Ising model on the edge-centred cubic lattice, with J₁, J₂, J₃, J₃′, J₃″ and J₄

The infinite edge-centred cubic lattice consists of the integer points (x, y, z) with no odd coordinate (type A) or one (type B), with metric R² = x² + y² + z². Each site has a spin σ = ±1, and H = Σ J σᵢσⱼ, counting each pair once, with couplings labelled by symmetry class.

class | R² | example | pairs per site
1 | 1 | (0,0,0) to (1,0,0), A–B | 3/2
2 | 2 | (1,0,0) to (0,1,0), B–B | 3
3 | 4 | (0,1,0) to (2,1,0), B–B, no site at its midpoint | 3/2
3′ | 4 | (0,0,0) to (2,0,0), A–A | 3/4
3″ | 4 | (−1,0,0) to (1,0,0), B–B, a site at its midpoint | 3/4
4 | 5 | (0,0,0) to (2,1,0), A–B | 6

Bound the ground-state energy per site, E₀, for (J₁, J₂, J₃, J₃′, J₃″, J₄) = (−20, 7, 10, 4, −6, 3), (10, 4, 5, 4, 4, −1), (5, 1, −2, −1, 2, −2) and (6, 3, 1, 1, 1, 1).

With spatial averages C = ⟨σᵢσⱼ⟩, the energy per site is E = (3/2)J₁C₁ + 3J₂C₂ + (3/2)J₃C₃ + (3/4)J₃′C₃′ + (3/4)J₃″C₃″ + 6J₄C₄. An inequality that holds in every state of a small cluster can be averaged over all the cluster's symmetry images. That makes it a linear constraint on these moments in any configuration, periodic or not. Below, a, b, c, … are the values on a cluster's sites, in order, and brackets give the classes of their pairs. Each step adds a constraint that the last optimum violates, and minimizes E again. The steps were picked from a wider search, with the final certificate known.

For (−20, 7, 10, 4, −6, 3), E = −30C₁ + 21C₂ + 15C₃ + 3C₃′ − (9/2)C₃″ + 18C₄. Term by term, E ≥ −183/2 at the moments (C₁, C₂, C₃, C₃′, C₃″, C₄) = (1, −1, −1, −1, 1, −1).
On the right triangle a (0,0,0), b (1,0,0), c (0,1,0) [ab, ac in class 1; bc in 2], ⟨(b+c−a)²⟩ = 3 − 4C₁ + 2C₂ ≥ 1, as the sum is odd, so L₁ = 1 − 2C₁ + C₂ ≥ 0. It was −2 at the last optimum; now linear programming gives E ≥ −123/2 at (0, −1, −1, −1, 1, −1).
On the triangle a (0,0,0), b (2,0,0), c (1,2,0) [ab in 3′; ac, bc in 4], (a+b+c)² ≥ 1 gives L₂ = 1 + C₃′ + 2C₄ ≥ 0. It was −2; now E ≥ −111/2 at (0, −1, −1, 1, 1, −1).
On (1,0,0), (0,1,0), (2,1,0) [ab, ac in 2; bc in 3], (a+b+c)² ≥ 1 gives L₃ = 1 + 2C₂ + C₃ ≥ 0. It was −2; now E ≥ −99/2 at (1/2, 0, −1, 1, 1, −1).
On (0,0,0), (1,0,0), (2,1,0) [ab in 1; bc in 2; ac in 4], (a−b+c)² ≥ 1 gives L₄ = 1 − C₁ − C₂ + C₄ ≥ 0. It was −1/2; now E ≥ −87/2 at (1/2, 0, −1, 0, 1, −1/2).
The certificate is E + 87/2 = 9L₁ + 3L₂ + 12L₃ + 12L₄ + 3(1 + C₃) + (9/2)(1 − C₃″), in which no term is negative. From above, a search of periodic cells suggests σ = +1 only at (0,0,0), (1,0,0), (3,0,0), (0,1,0), (0,3,0), (0,0,1), (0,0,3), with periods (2,2,2), (2,−2,2), (−2,2,2) (16-site cell). Per cell 6 of 24, 24 of 48, 24 of 24, 6 of 12, 0 of 12 and 72 of 96 pairs are antiparallel, which matches the optimum, so E₀ = −87/2.
Relative to the ordering energy (a uniformly random configuration’s energy minus this one’s), 87/2, the gap went 110%, 41%, 28%, 14%, 0, and dropping one constraint reopens it to 28% (L₁), 9.2% (L₂), 28% (L₃) or 14% (L₄). For general couplings the multipliers are (3J₃′ − 3J₁ − 12J₄)/4 on L₁, 3J₃′/4 on L₂, (3J₁ + 12J₂ − 9J₃′ + 36J₄)/8 on L₃, (12J₄ − 3J₃′)/2 on L₄, (12J₃ + 9J₃′ − 3J₁ − 12J₂ − 36J₄)/8 on (1 + C₃) and −3J₃″/4 on (1 − C₃″). Varying J₃″ alone, the proof holds for J₃″ ≤ 0.

For (10, 4, 5, 4, 4, −1), E = 15C₁ + 12C₂ + (15/2)C₃ + 3C₃′ + 3C₃″ − 6C₄. With L₁ to L₄, E ≥ −69/2 at (−1, 0, −1, −1, −1, 1).
On (−1,0,0), (1,0,0), (0,2,0) [ab in 3″; ac, bc in 4], (a+b−c)² ≥ 1 gives L₅ = 1 + C₃″ − 2C₄ ≥ 0. It was −2; now E ≥ −57/2 at (−1, 0, −1, −1, −1, 0).
On (0,0,0), (1,0,0), (2,0,0) [ab, bc in 1; ac in 3′], (a+b+c)² ≥ 1 gives L₆ = 1 + 2C₁ + C₃′ ≥ 0. It was −2; now E ≥ −45/2 at (−1, 0, −1, 1, −1, 0).
On (0,0,0), (2,0,0), (0,1,0) [ac in 1; ab in 3′; bc in 4], (a−b+c)² ≥ 1 gives L₇ = 1 + C₁ − C₃′ − C₄ ≥ 0. It was −1; now E ≥ −39/2 at (−2/3, 0, −1, 1/3, −1, 0).
On (−1,0,0), (0,0,0), (1,0,0) [ab, bc in 1; ac in 3″], (a+b+c)² ≥ 1 gives L₈ = 1 + 2C₁ + C₃″ ≥ 0. It was −4/3; now E ≥ −18 at (−1/2, 0, −1, 0, 0, 1/2).
On a (−1,0,0), b (0,0,0), c (1,0,0), d (0,2,0), e (0,0,1) [ab, bc, be in 1; ae, ce in 2; bd in 3′; ac in 3″; ad, cd, de in 4], ⟨(a+b+c−d+e)²⟩ = 5 + 6C₁ + 4C₂ − 2C₃′ + 2C₃″ − 6C₄ ≥ 1, so L₉ = 2 + 3C₁ + 2C₂ − C₃′ + C₃″ − 3C₄ ≥ 0. It was −1; now E ≥ −33/2 at (−1/3, 0, −1, −1/3, −1/3, 1/3).
The certificate is E + 33/2 = (9/2)L₃ + (3/4)L₅ + (9/2)L₆ + (3/4)L₈ + (3/2)L₉ + 3(1 + C₃). Take σ = −1 only at (0,0,0), (0,2,0), (1,2,0), (0,0,1), (1,0,2), (0,1,2), (0,3,2), (0,2,3), with periods (2,0,2), (2,0,−2), (0,4,0) (16-site cell). Per cell 16 of 24, 24 of 48, 24 of 24, 8 of 12, 8 of 12 and 32 of 96 pairs are antiparallel, which matches the optimum, so E₀ = −33/2.
Relative to the ordering energy, 33/2, the gap went 109%, 73%, 36%, 18%, 9.1%, 0, and dropping one constraint reopens it to 55% (L₃), 6.1% (L₅), 48% (L₆), 3.6% (L₈) or 9.1% (L₉). As C₄ = 1/3 + (1/6)L₃ − (1/4)L₅ − (1/6)L₆ + (5/12)L₈ − (1/6)L₉ − (1/6)(1 + C₃), any configuration within ε of E₀ has 1/3 − (1/3)ε ≤ C₄ ≤ 1/3 + (5/9)ε.

For (5, 1, −2, −1, 2, −2), E = (15/2)C₁ + 3C₂ − 3C₃ − (3/4)C₃′ + (3/2)C₃″ − 12C₄. With L₁ to L₉, E ≥ −59/4 at (−1/3, 1/3, 1, −1/3, 1, 1).
On (0,0,0), (0,1,0), (2,1,0) [ab in 1; bc in 3; ac in 4], (a+b−c)² ≥ 1 gives L₁₀ = 1 + C₁ − C₃ − C₄ ≥ 0. It was −4/3; now E ≥ −45/4 at (0, −1/2, 0, −1, 1, 1).
On (2,0,0), (0,1,0), (0,0,1) [bc in 2; ab, ac in 4], (b+c−a)² ≥ 1 gives L₁₁ = 1 + C₂ − 2C₄ ≥ 0. It was −3/2; now E ≥ −261/28 at (−3/7, 3/7, −1/7, −1/7, 3/7, 5/7).
On the sites of L₂, (a+b−c)² ≥ 1 gives L₁₂ = 1 + C₃′ − 2C₄ ≥ 0. It was −4/7; now E ≥ −171/20 at (−1/5, 1/5, 1/5, 1/5, 1/5, 3/5).
On a (0,−1,0), b (−1,0,0), c (0,0,0), d (1,0,0), e (0,1,0), f (0,0,2) [ac, bc, cd, ce in 1; ab, ad, be, de in 2; cf in 3′; ae, bd in 3″; af, bf, df, ef in 4], ⟨(a+b+c+d+e−2f)²⟩ = 9 + 8C₁ + 8C₂ − 4C₃′ + 4C₃″ − 16C₄ ≥ 1, so L₁₃ = 2 + 2C₁ + 2C₂ − C₃′ + C₃″ − 4C₄ ≥ 0. It was −2/5; now E ≥ −33/4 at (−1/2, 0, 0, 0, 1, 1/2).
On a (0,0,0), b (1,0,0), c (0,1,0), d (2,1,0), e (1,2,0), f (2,0,1) [ab, ac in 1; bc, bd, bf, ce, de, df in 2; be, cd in 3; ad, ae, af in 4; cf, ef in a further class 5, with R² = 6], ⟨(2a+b+c−d−e−f)²⟩ = 9 + 8C₁ − 4C₃ − 12C₄ ≥ 1, so L₁₄ = 2 + 2C₁ − C₃ − 3C₄ ≥ 0. It was −1/2; now E ≥ −31/4 at (−1/3, −1/3, 1/3, −1/3, 1/3, 1/3).
The certificate is E + 31/4 = (1/2)L₉ + 2L₁₀ + (3/4)L₁₂ + L₁₃ + L₁₄. Take σ = −1 only at (0,0,0), (0,1,0), (1,2,0), (0,0,1), (0,2,1), (1,0,2), (0,1,2), (0,2,2), with periods (2,0,0), (0,4,0), (0,0,4) (16-site cell). Per cell 16 of 24, 24 of 48, 8 of 24, 8 of 12, 8 of 12 and 32 of 96 pairs are antiparallel, and the moments are (−1/3, 0, 1/3, −1/3, −1/3, 1/3), so E₀ = −31/4.
Relative to the ordering energy, 31/4, the gap went 90%, 45%, 20%, 10%, 6.5%, 0, and dropping one constraint reopens it to 10% (L₁₀), 2.6% (L₁₂), 3.7% (L₁₃) or 6.5% (L₁₄). Dropping just L₉ costs nothing. The simpler choice of σ = −1 only at (0,0,0), (0,0,1), (1,0,2), (0,0,3), with periods (2,0,0), (0,2,2), (0,2,−2) (8-site cell) has moments (−1/3, −1/3, 1/3, −1/3, 1, 1/3), so the certificate's nonzero terms are L₉ = 2/3 and L₁₃ = 2/3, and it lies (1/2)·(2/3) + 2/3 = 1 above the lower bound.

For (6, 3, 1, 1, 1, 1), E = 9C₁ + 9C₂ + (3/2)C₃ + (3/4)C₃′ + (3/4)C₃″ + 6C₄. With L₁ to L₁₄, E ≥ −21 at (−1, −1, 1, 1, 1, −1).
On the sites of L₁, (a+b+c)² ≥ 1 gives L₁₅ = 1 + 2C₁ + C₂ ≥ 0. It was −2; now E ≥ −27/2 at (0, −1, 1, 1, −1, −1).
On the sites of L₁₁, (a+b+c)² ≥ 1 gives L₁₆ = 1 + C₂ + 2C₄ ≥ 0. It was −2; now E ≥ −9 at (−1/2, 0, −1, 0, 0, −1/2).
On the sites of L₁₀, (a+b+c)² ≥ 1 gives L₁₇ = 1 + C₁ + C₃ + C₄ ≥ 0. It was −1, but (−1/3, −1/3, −1/3, −1/3, −1/3, −1/3) still reaches −9.
On a (0,0,0), b (1,0,0), c (2,0,0), d (0,1,0), e (0,0,1) [ab, ad, ae, bc in 1; bd, be, de in 2; ac in 3′; cd, ce in 4], ⟨(a+b+c+d+e)²⟩ = 5 + 8C₁ + 6C₂ + 2C₃′ + 4C₄ ≥ 1, so L₁₈ = 2 + 4C₁ + 3C₂ + C₃′ + 2C₄ ≥ 0. It was −4/3; now E ≥ −8 at (−1/3, −1/3, −1/3, 1, −1/3, −1/3).
On a (0,0,0), b (1,0,0), c (0,1,0), d (2,1,0), e (1,2,0) [ab, ac in 1; bc, bd, ce, de in 2; be, cd in 3; ad, ae in 4], ⟨(a+b+c+d+e)²⟩ = 5 + 4C₁ + 8C₂ + 4C₃ + 4C₄ ≥ 1, so L₁₉ = 1 + C₁ + 2C₂ + C₃ + C₄ ≥ 0. It was −2/3; now E ≥ −7 at (−1/3, −1/3, 1/3, 1, −1/3, −1/3).
On the centred octahedron a (0,0,−1), b (0,−1,0), c (−1,0,0), d (0,0,0), e (1,0,0), f (0,1,0), g (0,0,1) [ad, bd, cd, de, df, dg in 1; ab, ac, ae, af, bc, be, bg, cf, cg, ef, eg, fg in 2; ag, bf, ce in 3″], ⟨(a+b+c+3d+e+f+g)²⟩ = 15 + 36C₁ + 24C₂ + 6C₃″ ≥ 1, so L₂₀ = 7 + 18C₁ + 12C₂ + 3C₃″ ≥ 0. It was −4; now E ≥ −25/4 at (−1/2, 0, 0, 1, 2/3, −1/2).
The certificate is E + 25/4 = (3/2)L₁₆ + (3/8)L₁₇ + (3/4)L₁₈ + (9/8)L₁₉ + (1/4)L₂₀. Take σ = +1 only at (0,0,−1), (0,0,0), (2,0,0), (2,1,0), (0,2,0), (2,2,0), (0,3,0), (0,0,1), (0,0,2), (2,0,2), (0,2,2), (1,2,2), (2,2,2), (3,2,2), with periods (4,0,0), (2,4,0), (2,0,4) (32-site cell). Per cell 36 of 48, 48 of 96, 24 of 48, 0 of 24, 4 of 24 and 144 of 192 pairs are antiparallel, which matches the optimum, so E₀ = −25/4.
Relative to the ordering energy, 25/4, the gap went 236%, 116%, 44%, 44%, 28%, 12%, 0, and dropping one constraint reopens it to 30% (L₁₆), 4.0% (L₁₇), 12% (L₁₈), 12% (L₁₉) or 12% (L₂₀). For general couplings the multipliers are (9J₃″ + 24J₄ − 3J₁ − 3J₃)/8 on L₁₆, (3J₁ − 12J₂ + 6J₃ + 3J₃″ + 12J₄)/8 on L₁₇, (3J₁ − 3J₃ − 9J₃″)/8 on L₁₈, (12J₂ + 6J₃ − 3J₁ − 3J₃″ − 12J₄)/8 on L₁₉, J₃″/4 on L₂₀ and (3J₁ − 3J₃ − 6J₃′ − 9J₃″)/8 on (1 − C₃′). Varying J₃″ alone, the proof holds for 0 ≤ J₃″ ≤ 1. Below 0 the structure is beaten by σ = −1 only at (0,1,0), (0,0,1), (1,0,2), (0,0,3), with periods (2,0,0), (0,2,0), (0,0,4) (8-site cell), with moments (−1/3, −1/3, 1/3, 1, 1, −1/3).

The searches whose results were kept took 0.07 s, with candidate clusters and inequalities already listed.